Thermal correlation of the spin-½ XXZ model on the comb at T = 25

The infinite comb has sites A and B in each cell (x). With a bare letter meaning cell 0, the bonds of type 1 are the translates of A–A(1); those of type 2 are the translates of A–B. Each site has Pauli matrices X, Y, Z, and H is the sum of −XᵢXⱼ − YᵢYⱼ − 3 ZᵢZⱼ over bonds of type 1 and −2 XᵢXⱼ − 2 YᵢYⱼ − 6 ZᵢZⱼ over bonds of type 2. Bound ⟨Z₁Z₂⟩, where spin 1 is on A and spin 2 is on B, in any equilibrium state at temperature T = 25 that has all of H's symmetries.

Bounds are rounded outwards (lower ones down, upper ones up), unless marked "about". Gaps come from the printed numbers.

In equilibrium no local operator a can lower the free energy, which gives the energy–entropy balance ⟨a†[H,a]⟩/T ≥ ⟨a†a⟩ ln(⟨a†a⟩/⟨aa†⟩). The right side is convex, and so at least its tangent (1 + t)⟨a†a⟩ − c⟨aa†⟩ whenever c ≥ eᵗ.

Number the nearby sites 3 = A(1), 4 = A(−1). Then [H, X₁] = 2iZ₁Y₃ + 2iZ₁Y₄ − 6iY₁Z₃ − 6iY₁Z₄ + 4iZ₁Y₂ − 12iY₁Z₂ and [H, Z₁] = 2iY₁X₃ + 2iY₁X₄ − 2iX₁Y₃ − 2iX₁Y₄ + 4iY₁X₂ − 4iX₁Y₂, and so on. Symmetry, with complex conjugation, reduces the averages needed below to m₁ = ⟨Z₁Z₂⟩, m₂ = ⟨X₁X₃⟩, m₃ = ⟨Z₁Z₃⟩, m₄ = ⟨Z₂Z₃⟩ and m₅ = ⟨X₁X₂⟩. Each inequality is scaled to whole numbers.

For a lower bound:
a = X₁X₂ − Y₁Y₂ has ⟨a†a⟩ = 2 + 2m₁, ⟨aa†⟩ = 2 + 2m₁ and ⟨a†[H,a]⟩ = 8m₂ + 24m₃ + 24m₄, and with t = 0, c = 1 gives m₂ + 3m₃ + 3m₄ ≥ 0.
a = X₂ + X₁ + iY₁Z₂ has ⟨a†a⟩ = 3 − 2m₁ + 4m₅, ⟨aa†⟩ = 3 + 2m₁ and ⟨a†[H,a]⟩ = −16 + 28m₁ + 8m₂ + 24m₃ − 24m₄ − 28m₅, and with t = 0, c = 1 gives −2 + 16m₁ + m₂ + 3m₃ − 3m₄ − 16m₅ ≥ 0.
a = X₂ + iZ₁Y₂ has ⟨a†a⟩ = 2 − 2m₁, ⟨aa†⟩ = 2 + 2m₁ and ⟨a†[H,a]⟩ = −24 + 24m₁ + 8m₂ + 16m₅, and with t = −1/4, c = 11/14 gives −311 + 1411m₁ + 112m₂ + 224m₅ ≥ 0.
The positive operator (1 − X₁X₃)(1 − Y₁Y₃) gives 1 − 2m₂ − m₃ ≥ 0.
Added with weights 8, 13, 1, 62, these make −275 + 1619m₁ + 9m₂ + m₃ − 15m₄ + 16m₅ ≥ 0. As no m exceeds 1 in size, m₁ ≥ 234/1619, about 0.145.

For an upper bound:
a = X₂ − iZ₁Y₂ has ⟨a†a⟩ = 2 + 2m₁, ⟨aa†⟩ = 2 − 2m₁ and ⟨a†[H,a]⟩ = 24 + 24m₁ + 8m₂, and with t = 1/2, c = 5/3 gives 97 − 403m₁ + 24m₂ ≥ 0.
As no m exceeds 1 in size, m₁ ≤ 121/403, about 0.300.

Imposing this for every a on k connected sites, at 12 equally spaced t up to ±0.6875, with stationarity and positive density matrices on k + 1 sites, is a semidefinite program. Gaps are relative to a 14-site cluster's uncertified 0.23.
k | shapes of k sites | unknown averages | m₁ ≥ | m₁ ≤ | gap | time
1 | 2 | 4 | −0.205 | 1.000 | 524% | 0.3 s
2 | 2 | 8 | 0.211 | 0.242 | 13% | 0.3 s
3 | 2 | 51 | 0.219 | 0.237 | 7.8% | 2 s

At k = 3, the range is [−1.000, 1.000] without the balance inequalities, [0.219, 0.333] with only the negative t, [0.178, 0.237] with only the positive t, and [0.216, 0.238] with four t up to ±0.5625. Leaving out stationarity changes neither end by as much as 0.001. At other temperatures, with the t spaced to suit, it is [0.058, 0.061] at T = 100, [0.115, 0.120] at T = 50, [0.385, 0.447] at T = 25/2 and [0.586, 0.736] at T = 25/4.